Quantum Max Cut on a bipartite graph with 9 vertices and 12 edges

On 9 qubits, hᵢⱼ = (1 − SWAPᵢⱼ)/2 projects on a singlet. Bound the top eigenvalue λ of Σ hᵢⱼ over the 12 edges 1–2, 1–4, 2–3, 2–5, 3–4, 4–5, 5–6, 5–8, 6–7, 6–9, 7–8, 8–9.

Bounds are rounded outwards (lower ones down, upper ones up). Percentages come from the printed bounds, and the share of λ that the matching achieves is rounded down.

Any state's score bounds λ from below. A maximum cut, {1,3,5,7,9} | {2,4,6,8}, takes every edge, and scores 12/2 as a product state. Singlets on the matching 2–5, 3–4, 6–9, 7–8 leave 1/4 on the other edges, and score 4 + 8/4 = 6.

From above, a star of d edges has Σh ≤ (d+1)/2, so the positive parts of 2⟨h⟩ − 1 form a fractional matching. Its dual, yᵢ + yⱼ ≥ 1 with y = 1 on {2,4,6,8} (0 elsewhere), gives λ ≤ (12 + 4)/2 = 8.

Squares of Hermitian operators are nonnegative, and expand by h² = h and {hᵢⱼ, hᵢₖ} = (hᵢⱼ + hᵢₖ − hⱼₖ)/2. Images are under the 32 symmetries generated by (7 9), (6 8), (2 4), (1 3) and (1 7)(2 6)(3 9)(4 8).
  (2 − (h₁₂ + h₂₃ + h₂₅))² = 4 − 2(h₁₂ + h₂₃ + h₂₅) − 0.5(h₁₃ + h₁₅ + h₃₅), weight 1, 4 images
The weighted sum is ≥ 0, with constant 4×4 = 16. Dropping non-edges, each coefficient of −h should reach 2:
  8 edges like 1–2: 2
  2–5, 4–5, 5–6, 5–8: 2
So λ ≤ 16/2 = 8.

Diagonalization certifies 7.82871 ≤ λ ≤ 7.82872. Measured from the lower end, the stars are 2.2% off and these squares 2.2%. At level k of a hierarchy, a semidefinite program finds the best sum of squares of degree-k polynomials in Paulis or swaps:
  Pauli level 1 (8 moments): λ ≤ 12.0001, 53% off
  swap level 1 (49 moments): λ ≤ 7.8833, 0.70% off
  Pauli level 2 (49 moments): λ ≤ 7.8492, 0.26% off
  swap level 1 plus products of two edges (75 moments, 0.1 s): λ ≤ 7.82872, <0.001% off

Uncertified ⟨h⟩ at swap level 1 (in brackets, the top eigenstate), for one edge of each symmetry class: 0.69 (0.70) on 1–2, 0.59 (0.57) on 2–5. The relaxation puts 4.019 on the 10 pairs within {1…5}, where a total spin ≥ 1/2 allows (5 − 1)(5 + 3)/8 = 4. That constraint with its symmetry images gives 7.8768, closing 12% of the gap.

Total spin 9/2 scores 0. For each lower total spin S, the top eigenvalue, and its bound from swap level 1 with ⟨hS²⟩ = S(S+1)⟨h⟩ imposed:
  S = 7/2, irrep [8,1], dimension 9 − 1 = 8: 3; bound 3.001
  S = 5/2, irrep [7,2], dimension 36 − 9 = 27: x/2 ≈ 5.148, where x³ − 16x² + 63x − 44 = 0; bound 5.348
  S = 3/2, irrep [6,3], dimension 84 − 36 = 48: 6.755; bound 6.972
  S = 1/2, irrep [5,4], dimension 126 − 84 = 42: 7.829; bound 7.882
Only S = 1/2 has a bound reaching λ.

By the printed squares alone, the matching achieves 6/8 ≥ 75.0% of λ.